Onsager's bound for 79 ions in an anisotropic harmonic trap

79 classical point ions move in three dimensions: 50 of kind A (charge q = 1), 25 of kind B (charge q = 2) and 4 of kind C (charge q = 3). A pair at distance r has the energy qq′/r, and the trap gives each particle q(2x² + 3y² + 3z²)/2. Enclose the lowest energy E₀.

Bounds are rounded outwards (lower ones down, upper ones up), and the balanced spring constants down. Gaps come from the printed bounds, and shares of the gap are rounded so that they add up.

Onsager's idea is to smear each charge over a ball of radius a. By Newton's theorem that can only lower the repulsions, and it adds the self-energy 3q²/(5a). The result is a charged fluid, whose energy is convex in its density, so it can't lie below the fluid's equilibrium.

The fluid. A uniform ellipsoid with charge Q = 112 cancels the trap if its semi-axes have the product 3Q/8 = 42 and its depolarizing factors are 1/4, 3/8 and 3/8. The semi-axes X, Y, Z = 4.3353, 3.11255, 3.11255 balance spring constants of 1.99999, 2.99998, 2.99998, just below the true ones, which keeps the bound valid. Its energy is 0.9Q² R_F(X², Y², Z²) = 11289.6 × 0.28487177 ≈ 3216.088, with Carlson's elliptic integral.

Smearing also raises a particle's trap energy by (4/5)qa². The two costs are least at a³ = (3/8)q, when the ball has the fluid's density, and then total 0.9q²/a. The table uses the unrounded a.
kind | a | cost each | cost in all
A | 0.7211 | 1.24805 | 62.403
B | 0.9086 | 3.96231 | 99.058
C | 1.04 | 7.78815 | 31.153
Subtracting 192.614 gives E₀ ≥ 3023.47.

The best of 300 numerical descents gives 3023.47 ≤ E₀ ≤ 3025.86. Smearing adds 16.05 to each of its second moments Σqx², which the table compares with the fluid's.
axis | fluid's edge | farthest particle | fluid's moment | crystal's | smeared crystal's
x | 4.34 | 3.63 | 421.0 | 405.2 | 421.3
y | 3.11 | 2.56 | 217.0 | 201.4 | 217.5
z | 3.11 | 2.49 | 217.0 | 200.8 | 216.9

Overlapping balls account for 14.8% of the gap (uncertified, from unrounded values): 86 AA pairs within 1.44, the closest at 1.16 (2.8%); 136 AB pairs within 1.63, the closest at 1.30 (7.2%); 21 AC pairs within 1.76, the closest at 1.48 (1.0%); 37 BB pairs within 1.82, the closest at 1.50 (2.1%); 22 BC pairs within 1.95, the closest at 1.59 (1.5%) and 3 CC pairs within 2.08, the closest at 1.84 (0.2%). The rest is the smeared crystal's energy above the fluid's. Relative to the correlation energy, 190.2, by which the crystal undercuts the 3216.088 of the fluid, the gap is 1.3%. Other shapes, each at its best size, do no better:
smearing | lower bound | gap
hollow spheres | 3013.8 | 6.3%
Gaussian clouds | 3016.94 | 4.7%
balls of one radius, 0.854 | 3020.06 | 3.0%

By the virial theorem the trap holds a third of E₀, so in any ground state its energy is between 1007.82 and 1008.62.